Moment hierarchy for a Kitaev–Heisenberg–Γ-type model on the honeycomb lattice, K = (1, 1), J = 1, Γ = 0.2

Spins 1/2 with Pauli matrices σ = (X, Y, Z) sit on the infinite honeycomb lattice. Its 2D cell has four sites (A1 to A4), and A2(1,0) is A2 shifted by (1,0) cells. Each cell's six bonds form two symmetry classes:
class 1, K₁ = 1: x-bonds A1–A2(1,0), A3–A4(−1,0); y-bonds A1–A2, A3–A4 (making chains)
class 2, K₂ = 1: z-bonds A1–A4(0,−1), A2–A3 (making dimers)
H = Σ K σᵞᵢσᵞⱼ + J Σ σᵢ·σⱼ + Γ Σ (σᵅᵢσᵝⱼ + σᵝᵢσᵅⱼ) counts each bond once, with J = 1 and Γ = 0.2. Here γ is the bond's own axis, and α and β are the other two. Bound the ground-state energy per site, e.

Bounds and proved ranges are rounded outwards (lower ends down, upper ends up). Gaps and percentages come from the printed numbers.

Let k₁, k₂ be the means of ⟨σᵞσᵞ⟩ over each class, c₁, c₂ those of ⟨σ·σ⟩ over each class and g₁, g₂ those of ⟨σᵅσᵝ + σᵝσᵅ⟩ over each class. Then e = k₁ + 0.5 k₂ + c₁ + 0.5 c₂ + 0.2 g₁ + 0.1 g₂. A symmetry that permutes the bonds' axes permutes X, Y and Z with them, by a rotation that includes time reversal if the permutation is odd. One bond is diagonal in Bell states, with levels −4, 0, 1.6, 2.4. Term by term, e ≥ −(3/2) × 4 = −6.0000.

Any state bounds e from above. These repeat a unit along the given cell vectors, perhaps with commuting or disjoint gates on top, so that interval arithmetic can evaluate them on the infinite lattice.
optimized unit | repeated by | e ≤
four unentangled spins | (1,0) (0,1) | −2.2 + 10⁻⁶
four spins with 6 commuting gates exp(−iθSᶻSᶻ), one a bond, in local axes | (1,0) (0,1) | −2.8644
one 16-site cluster | (2,1) (2,−1) | −2.8085
one 16-site cluster joined by four 4-site gates | (2,1) (2,−1) | −2.9417

The matrix ⟨P†Q⟩ over any list of operators is positive semidefinite in every state. A ground state averaged over symmetries keeps its energy, so entries can be equated under translations and 8 point operations, and many vanish or coincide by spin symmetries and time reversal. Optimizing over the remaining entries, or moments, is a semidefinite program, whose dual certificate is verified in interval arithmetic. The list is centred on A1, with 1 included, and reach is the sum of an operator's sites' distances from the centre, in bonds. For example, with A1, A2(1,0), A2, A4(0,−1) as sites 0 to 3, the matrix's real part includes
P \ Q | X₀ | X₁ | X₂ | iZ₀Y₃ | iZ₀Z₁
X₀ | 1 | k₁ | ⟨X₀X₂⟩ | ⟨Y₀Y₃⟩ | (1/2)g₁
X₁ | k₁ | 1 | ⟨X₁X₂⟩ | 0 | (1/2)g₁
X₂ | ⟨X₀X₂⟩ | ⟨X₁X₂⟩ | 1 | 0 | 0
iZ₀Y₃ | ⟨Y₀Y₃⟩ | 0 | 0 | 1 | ⟨Z₁Y₃⟩
iZ₀Z₁ | (1/2)g₁ | (1/2)g₁ | 0 | ⟨Z₁Y₃⟩ | 1

rung | operators added (how many) | moments | e ≥ | relative gap to −2.9417 | seconds
1 | X, Y, Z to reach 1 (12); H's own bond strings to reach 1 (15) | 25 | −3.4747 | 18% | <0.1
2 | X, Y, Z to reach 2 (30) | 82 | −3.4667 | 18% | <0.1
3 | other Pauli strings on bonds to reach 3 (36) | 348 | −3.2441 | 10% | 0.1
4 | products of spins two steps apart to reach 2 (81) | 1236 | −3.1869 | 8.3% | 1
5 | three-spin products to reach 2 (81) | 1236 | −3.1667 | 7.6% | 2
6 | X, Y, Z to reach 3 (57); H's own bond strings to reach 3 (45); other Pauli strings on bonds to reach 5 (84); three-spin products to reach 3 (243) | 4932 | −3.0884 | 5.0% | 46
Three-spin products live on connected triples.

Starting from rung 5's −3.1667, each group of operators is either dropped or extended by one shell, and the extensions' gains were used to choose rung 6:
operators | e ≥ if dropped | next reach (how many) | moments | e ≥ if extended
X, Y, Z | −3.2317 | 3 (57) | 2009 | −3.1389
H's own bond strings | −3.1696 | 3 (45) | 2164 | −3.1498
other Pauli strings on bonds | −3.2384 | 5 (84) | 2518 | −3.1339
products of spins two steps apart | −3.2188 | not run | – | –
three-spin products | −3.1869 | 3 (243) | 2164 | −3.1032
Dropping other Pauli strings on bonds costs most, 0.0717 or 32% of that rung's gap. Of the extensions that were run, that of three-spin products gains most, 0.0635 or 28% of that rung's gap.

Rung 6 raises the −6.0000 found by hand to −3.0884, with a separate certificate that isn't printed. So −3.0884 ≤ e ≤ −2.9417, which is 0.7417 to 0.8884 below the unentangled state's −2.2. Diagonalizing 16 sites with periods (2,1) (2,−1) gives an uncertified −3.0286. Minimizing and maximizing a mean under rung 5 and e ≤ −2.9417 bounds it too.
symmetry-averaged mean | rung 6, uncertified | best trial state | proved range
k₁ | −0.517 | −0.481 | −0.659 to −0.268
k₂ | −0.516 | −0.484 | −0.871 to −0.107
c₁ | −1.524 | −1.426 | not run
c₂ | −1.524 | −1.434 | not run
g₁ | −0.091 | −0.253 | not run
g₂ | −0.091 | −0.253 | −0.620 to 0.485

At other values of Γ, rung 5 and a state with commuting gates, its repeating unit and angles chosen afresh for each row, give these bounds, beside some of the rung's uncertified means:
Γ | e ≥ | e ≤ | relative gap | g₁ | g₂
−0.4 | −3.1937 | −2.8644 | 11% | 0.12 | 0.12
−0.2 | −3.1652 | −2.8157 | 12% | 0.07 | 0.07
0 | −3.1543 | −2.7732 | 14% | 0.00 | 0.00
0.4 | −3.2048 | −2.9702 | 7.9% | −0.17 | −0.17
0.6 | −3.2669 | −3.0859 | 5.9% | −0.24 | −0.24
1 | −3.4515 | −3.3447 | 3.2% | −0.36 | −0.37